Free energy of a spin-1/2 Heisenberg cluster on a 3×3 square grid

Quantum spins a, b, c, d, e, f, g, h, i of size 1/2 have H = ΣJ S·S′ = a·b + a·d + b·c + b·e + c·f + d·e + d·g + e·f + e·h + f·i + g·h + h·i. With ħ and Boltzmann's constant 1, bound F = −T ln Z at T = 1/2.

Bounds are rounded outwards (lower ones down, upper ones up), and the gaps between them come from the printed numbers.

There are 2⁹ = 512 states. With X = S(S + 1) = 3/4, the means mₙ of Hⁿ over them are m₁ = 0, m₂ = ΣJ²XX′/3 = (12×(3/4)²)/3 = 9/4 and, with no triangles, m₃ = −ΣJ³XX′/6 = −(12×(3/4)²)/6 = −9/8. Exact integer traces give the next ones as 447/32, −165/8, 18075/128, −2919/8.

Adding angular momenta, b·(a + c + e) ≥ −5/4, d·(a + e + g) ≥ −5/4, f·(c + e + i) ≥ −5/4 and h·(e + g + i) ≥ −5/4, so H ≥ −5. Parallel spins give the ceiling 3.

Z/512 is the mean over the spectrum of φ(x) = exp(−2x), whose derivatives alternate in sign. A Gauss, Radau or Lobatto rule replaces the spectrum by a few weighted nodes with the same first K moments. It fixes none, one or both of those two ends as nodes, and the others are the roots of an orthogonal polynomial. By Hermite's remainder it overestimates Z if it has a node at −5, and otherwise underestimates it.
K = 2: Radau gives (9/109) φ(−5) + (100/109) φ(9/20) ≈ 1819 + 0.4, so F ≥ −6.873.
   Radau gives (4/5) φ(−3/4) + (1/5) φ(3) ≈ 3.585 + 0.0005, so F ≤ −3.757.
K = 3: Lobatto gives (99/2576) φ(−5) + 0.8247 φ(−9/34) + (81/592) φ(3) ≈ 846.5 + 1.4 + 0.0003, so F ≥ −6.491.
   Gauss, from the roots of 4x² + 2x − 9, gives 0.4178 φ((−1 − √37)/4) + 0.5822 φ((−1 + √37)/4) ≈ 14.42 + 0.05, so F ≤ −4.455.
K = 4: Radau, from the roots of 1944x² − 808x − 3573, gives 0.016325 φ(−5) + 0.5366 φ(−1.164) + 0.4471 φ(1.579) ≈ 359.6 + 5.5 + 0.02, so F ≥ −6.070.
   Radau, from the roots of 264x² + 488x − 327, gives 0.2456 φ(−2.371) + 0.6784 φ(0.5224) + (89/1171) φ(3) ≈ 28.16 + 0.24 + 0.0002, so F ≤ −4.792.
K = 5: Lobatto, from the roots of 30664x² + 26628x − 45937, gives 0.0093092 φ(−5) + 0.35847 φ(−1.733) + 0.57547 φ(0.8645) + 0.056748 φ(3) ≈ 205.0 + 11.5 + 0.1 + 0.0001, so F ≥ −5.809.
   Gauss, from the roots of 2136x³ + 2844x² − 11839x − 3996, gives 0.12318 φ(−2.9805) + 0.5940 φ(−0.3189) + 0.2828 φ(1.968) ≈ 47.79 + 1.12 + 0.01, so F ≤ −5.064.
K = 6: Radau, from the roots of x³ − 0.08449x² − 4.954x + 0.7317, gives 0.0057418 φ(−5) + 0.22092 φ(−2.256) + 0.57150 φ(0.1480) + 0.20184 φ(2.192) ≈ 126.5 + 20.1 + 0.4 + 0.003, so F ≥ −5.615.
   Radau, from the roots of x³ + 3.1865x² − 2.1136x − 4.1685, gives 0.064742 φ(−3.4489) + 0.4552 φ(−0.9760) + 0.4385 φ(1.238) + 0.04154 φ(3) ≈ 64.10 + 3.21 + 0.04 + 0.0001, so F ≤ −5.224.

Twenty traces took 0.1 s. Gaps are relative to −T ln 512 − F, which is 2.29 at the last row's midpoint, and some odd K are skipped.
K | F ≥ | F ≤ | gap
6 | −5.615 | −5.224 | 17%
7 | −5.500 | −5.315 | 8.1%
8 | −5.450 | −5.371 | 3.4%
9 | −5.424 | −5.393 | 1.4%
10 | −5.415 | −5.403 | 0.52%
12 | −5.40842 | −5.40745 | 0.042%
14 | −5.407821 | −5.407757 | 0.0028%
16 | −5.4077721 | −5.4077698 | 0.00010%
For the lower bound at K = 6, the bond-by-bond floor −9 gives −7.556, and the floor −4.75 from a certified diagonalization gives −5.545.

The susceptibility has χT = tr M²e^(−H/T)/Z, with M = ΣSᶻ. The same rules bound that trace, on the spectrum weighted by M², and it is divided by the opposite bound on Z. The mean of M² over all states is ΣX/3 = 9/4, that of M²H is (2/9)ΣJXX′ = 3/2, and higher powers of H give 91/16, 231/32, 4127/128, 689/16. With K = 12:
T | F ≥ | F ≤ | χT ≥ | χT ≤
2 | −13.078 | −13.077 | 1.583 | 1.584
1 | −7.468 | −7.467 | 1.091 | 1.092
1/2 | −5.409 | −5.407 | 0.548 | 0.552
1/4 | −4.97 | −4.92 | 0.22 | 0.37
1/8 | −4.96 | −4.79 | 0.02 | 1.12